Certified correlations of the spin-1 Heisenberg chain with three-site exchange

Each site n ∈ ℤ has a spin Sₙ of length 1 (ħ = 1), and

H = Σₙ [Sₙ·Sₙ₊₁ + 0.5 {Sₙ·Sₙ₊₁, Sₙ₊₁·Sₙ₊₂}],

where braces are an anticommutator. Bound the mean of O = (Sₙ·Sₙ₊₁)², averaged over n, in every ground state, and then other correlations.

Bounds are rounded outwards (lower ones down, upper ones up). Widths come from the printed bounds.

The spectrum of O runs from 1 to 4. A matrix-product state of bond dimension χ = 48 has energy at most U = −1.6076 per site. A ground state of H is a trial state for H + tΣₙO, so if that operator's energy is at least L(t), then t⟨O⟩ ≥ L(t) − U.

For t = 1, that operator is the sum of the translates of

K = 0.5 S₁·S₂ + 0.5 S₂·S₃ + 0.5 {S₁·S₂, S₂·S₃} + 0.5 (S₁·S₂)² + 0.5 (S₂·S₃)².

For total spin 2, with S₁ + S₂ of length 1 or 2, the matrix is [[1/4, √3/4], [√3/4, 3/4]]. The sectors of K begin at 1 for total spin 0, 0 for 1, 0 for 2 and 3 for 3. So ⟨O⟩ ≥ (0 + 1.6076)/1 ≥ 1.607.

For t = −1, take

K = 0.5 S₁·S₂ + 0.5 S₂·S₃ + 0.5 {S₁·S₂, S₂·S₃} − 0.5 (S₁·S₂)² − 0.5 (S₂·S₃)².

For total spin 1, with S₁ + S₂ of length 0, 1 or 2, the matrix is [[−11/3, −√3/2, −√5/6], [−√3/2, −7/4, √15/4], [−√5/6, √15/4, −43/12]]. The sectors of K begin at −1 for total spin 0, −4 for 1, −2 for 2 and 1 for 3. So ⟨O⟩ ≤ (−4 + 1.6076)/(−1) ≤ 2.393.

Averaged over translations, any state's density matrix on S₁…S₆ has equal marginals on its first and last five spins. Minimizing the energy over all such matrices, at round values of t picked with hindsight from the optimization below, gives:

t | L(t) | ⟨O⟩
−1 | −3.871 | ≤ 2.264
−0.5 | −2.704 | ≤ 2.193
−0.2 | −2.0653 | ≤ 2.289
0.2 | −1.2741 | ≥ 1.667
0.5 | −0.719 | ≥ 1.777
1 | 0.138 | ≥ 1.745

With t optimized for each side, and shown rounded, the interval closes as follows. Each row rests on separate certificates, which are not printed. Widths are fractions of the operator's spectral range.

cluster | L(0) | best t (lower, upper) | ⟨O⟩ | width | time
S₁S₂S₃ | −2.00001 | 1.0, −1.0 | 1.607 to 2.393 | 26% | 0.04 s
S₁…S₄ | −2.00001 | 1.0, −1.0 | 1.607 to 2.393 | 26% | 0.05 s
S₁…S₅ | −1.696 | 0.764, −0.62 | 1.742 to 2.242 | 17% | 0.09 s
S₁…S₆ | −1.663 | 0.556, −0.479 | 1.780 to 2.192 | 14% | 0.2 s

Without any U, S₁…S₆ allows 1 to 2.880; with U = −0.99999 (χ = 1), 1.190 to 2.785; with U = −1.475 (χ = 2), 1.613 to 2.391; with U = −1.576 (χ = 4), 1.729 to 2.251; with U = −1.592 (χ = 8), 1.753 to 2.223.

The same method bounds other means. The last two columns, from the density matrix that gives L(0) and from the trial state, are uncertified.

operator | spectral range | proved on S₁…S₆ | width | at L(0) | trial state
Sₙ·Sₙ₊₁ | 3 | −0.575 to −0.297 | 9.3% | −0.437 | −0.439
{Sₙ·Sₙ₊₁, Sₙ₊₁·Sₙ₊₂} | 7 | −2.621 to −2.066 | 7.9% | −2.450 | −2.338
(Sₙ·Sₙ₊₁)² | 3 | 1.780 to 2.192 | 14% | 1.976 | 1.975
Sₙ·Sₙ₊₂ | 3 | −1.137 to −0.711 | 14% | −0.923 | −0.876
Sₙ·Sₙ₊₃ | 3 | −0.162 to 0.148 | 10% | −0.012 | 0.037
Sₙ·Sₙ₊₄ | 3 | 0.340 to 0.923 | 19% | 0.756 | 0.535

The sign of ⟨Sₙ·Sₙ₊₃⟩ stays open.